Flux 0 or π in the attractive Hubbard model on the two-leg ladder

Spin-½ electrons move on an infinite one-dimensional lattice with sites A and B in each cell. Each cell's bonds, with the far end's cell offset in brackets, are of two types:
  α (legs): A–A(1), B–B(1)
  β (rungs): A–B
Each site has three bonds.

  H = −Σ_bonds t T_ij + Σ_sites U d_i,

with T_ij = Σ_σ (c†_iσ c_jσ + h.c.), n_i = n_i↑ + n_i↓ and d_i = n_i↑ n_i↓. Here t = 1 and U = −3. In a second model t has the opposite sign on B–B(1), in every cell. Which has the lower ground-state energy per site e, at n = 1/4, 1/2, 3/4, 1 and 5/4 electrons per site?

Bounds are rounded outwards (lower ones down, upper ones up), and a tiny safety margin can shift even round values. Gaps come from the printed numbers.

Only the product of signs around a ring matters. The mean diagonal element of the k-th power of the matrix −t_ij sums closed walks of k steps. For k = 2 to 6 it is 3, 0, 19, 0 and 141 in the first model, and 3, 0, 11, 0 and 45 in the second, so rings of four sites tell them apart.

Lower bounds come from Anderson's argument. In a symmetry-averaged state equivalent terms have equal means, so one cell of H − μ Σ n_i has the same mean as any cluster operator h with the same total coefficient for each type of term. That mean is at least the lowest level of h over all particle numbers. All sites are equivalent. In the second model the symmetries may change signs of c, so within a type a hopping on a reversed bond counts with a minus sign. The coefficients are optimized on the sites A0 A1 B1 A2, and then on A0 B0 A1 B1 A2 B2 A3 B3, there with T_ij and S_i·S_j allowed on further pairs (S_i the spin at i), in 5 s a point. Sites are named by position, so B1 is site B of cell 1. Upper bounds are from matrix-product states of bond dimension up to 56. The gap between the two is given relative to the energy that the upper bound gains over uncorrelated sites, filled at random so as to minimize just the on-site terms.

For the first model at n = 3/4, with sites numbered from 1 as listed, the coefficients on four sites, at μ = −1.71, round to
  h = −2(T_12 + T_24)/2 − T_23 − 6 d_2 + 3.42 n_2.
With 0, 1, 2, … electrons the lowest levels are about 0.00, −0.72, −1.908, −1.908, −1.908, −1.908, −1.908, −0.03, 0.84. The proved minimum gives e ≥ [−1.9081 − 1.71 × 1.5]/2 ≥ −2.237.

The table's other lower bounds, including all those on 8 sites, come from separate certificates that are not shown. Unless stated otherwise, what follows uses the better lower bound in each row.
n | model | lower bound, 4 sites | lower bound, 8 sites | upper bound | uncorrelated sites | gap
1/4 | first | −0.876 | −0.829 | −0.782 | −0.375 | 12%
1/4 | second | −0.876 | −0.710 | −0.683 | −0.375 | 8.8%
1/2 | first | −1.751 | −1.480 | −1.413 | −0.750 | 10%
1/2 | second | −1.751 | −1.412 | −1.342 | −0.750 | 12%
3/4 | first | −2.237 | −2.005 | −1.904 | −1.125 | 13%
3/4 | second | −2.237 | −2.040 | −1.961 | −1.125 | 9.4%
1 | first | −2.638 | −2.415 | −2.329 | −1.500 | 10%
1 | second | −2.638 | −2.593 | −2.540 | −1.500 | 5.1%
5/4 | first | −2.987 | −2.755 | −2.654 | −1.875 | 13%
5/4 | second | −2.987 | −2.790 | −2.711 | −1.875 | 9.4%

The second energy minus the first lies, at
  n = 1/4: between −0.710 + 0.782 = 0.072 and −0.683 + 0.829 = 0.146, so the first model is lower.
  n = 1/2: between −1.412 + 1.413 = 0.001 and −1.342 + 1.480 = 0.138, so the first model is lower.
  n = 3/4: between −2.040 + 1.904 = −0.136 and −1.961 + 2.005 = 0.044, so these bounds do not decide. The trial energies differ by −0.057.
  n = 1: between −2.593 + 2.329 = −0.264 and −2.540 + 2.415 = −0.125, so the second model is lower.
  n = 5/4: between −2.790 + 2.654 = −0.136 and −2.711 + 2.755 = 0.044, so these bounds do not decide. The trial energies differ by −0.057.
The 4-site bound has no ring in it, so it cannot tell the models apart. By continuity the two energies cross between n = 1/2 and 1.